A dodecomino in the magnetic field B = 1.5

· ■ ■ ■
■ ■ ■ ■
■ ■ ■ ·
■ ■ · ·

These unit squares have the origin at the picture's lower left corner. Bound the lowest eigenvalue λ₁ of the continuum (−i∇ − A)², with curl A = B and hard walls.

Bounds, including that on |A|, are rounded outwards (lower ones down, upper ones up). Percentages come from the printed bounds.

The flux is 1.5×12/2π = 2.86 quanta. Take A = B(0.1x − 0.5y + 0.9, 0.5x − 0.1y − 0.7).

hull corner | A/B | squared
(4, 2) | (0.3, 1.1) | 1.3
(4, 4) | (−0.7, 0.9) | 1.3
(1, 4) | (−1, −0.6) | 1.36
(0, 3) | (−0.6, −1) | 1.36
(0, 0) | (0.9, −0.7) | 1.3
(2, 0) | (1.1, 0.3) | 1.3

So |A| ≤ 1.17B, and by the triangle inequality no √λₙ moves faster than 1.17 per unit of B. If the bound so carried for level n exceeds Ritz value n − 1, Lehmann–Goerisch restores tight lower bounds below n. Each step thus spends at least one level. At B = 0, where Lehmann–Goerisch starts the chain from Liu's bound on a higher level, 2.0891 ≤ λ₁ ≤ 2.0894. Each row carries one bound to the next field, checks it against the Ritz value below it, and encloses λ₁ there.

at the old B | new B | carried bound | Ritz | λ₁
λ₁₇ ≥ 24.04 | 0.25 | (√24.04 − 0.2925)² ≥ 21.25 | λ₁₆ ≤ 21.14 | 2.098 to 2.099
λ₁₅ ≥ 21.00 | 0.39 | (√21.00 − 0.1638)² ≥ 19.52 | λ₁₄ ≤ 19.42 | 2.112 to 2.113
λ₁₄ ≥ 19.39 | 0.45 | (√19.39 − 0.0702)² ≥ 18.77 | λ₁₃ ≤ 18.59 | 2.119 to 2.120
λ₁₂ ≥ 18.21 | 0.69 | (√18.21 − 0.2808)² ≥ 15.89 | λ₁₁ ≤ 15.77 | 2.160 to 2.161
λ₁₁ ≥ 15.69 | 0.86 | (√15.69 − 0.1989)² ≥ 14.15 | λ₁₀ ≤ 14.03 | 2.199 to 2.201
λ₁₀ ≥ 13.98 | 0.95 | (√13.98 − 0.1053)² ≥ 13.20 | λ₉ ≤ 13.11 | 2.224 to 2.225
λ₉ ≥ 13.09 | 0.99 | (√13.09 − 0.0468)² ≥ 12.75 | λ₈ ≤ 12.70 | 2.235 to 2.236
λ₈ ≥ 12.62 | 1.24 | (√12.62 − 0.2925)² ≥ 10.62 | λ₇ ≤ 10.55 | 2.317 to 2.318
λ₇ ≥ 10.47 | 1.26 | (√10.47 − 0.0234)² ≥ 10.31 | λ₆ ≤ 10.19 | 2.324 to 2.325
λ₆ ≥ 10.13 | 1.5 | (√10.13 − 0.2808)² ≥ 8.421 | λ₅ ≤ 7.622 | 2.42054 to 2.42085

After 10 steps with 1431 quintic functions (2.8 s), 2.42054 ≤ λ₁ ≤ 2.42085, a width of 0.093% of the magnetic shift, which is about 2.42085 − 2.0891 = 0.33175. Also 3.607 ≤ λ₂ ≤ 3.609 and 5.317 ≤ λ₃ ≤ 5.319. The Landau bound λ₁ ≥ B reaches 62% of λ₁, and the diamagnetic bound, which is the field-free 2.0891, reaches 86%. Uncertified, the field-free state has the position covariance C ≈ [0.423, 0.208; 0.208, 0.423], so its shift B² det C/tr C ≈ 0.361 in the best linear gauge is 1.09 times the true one.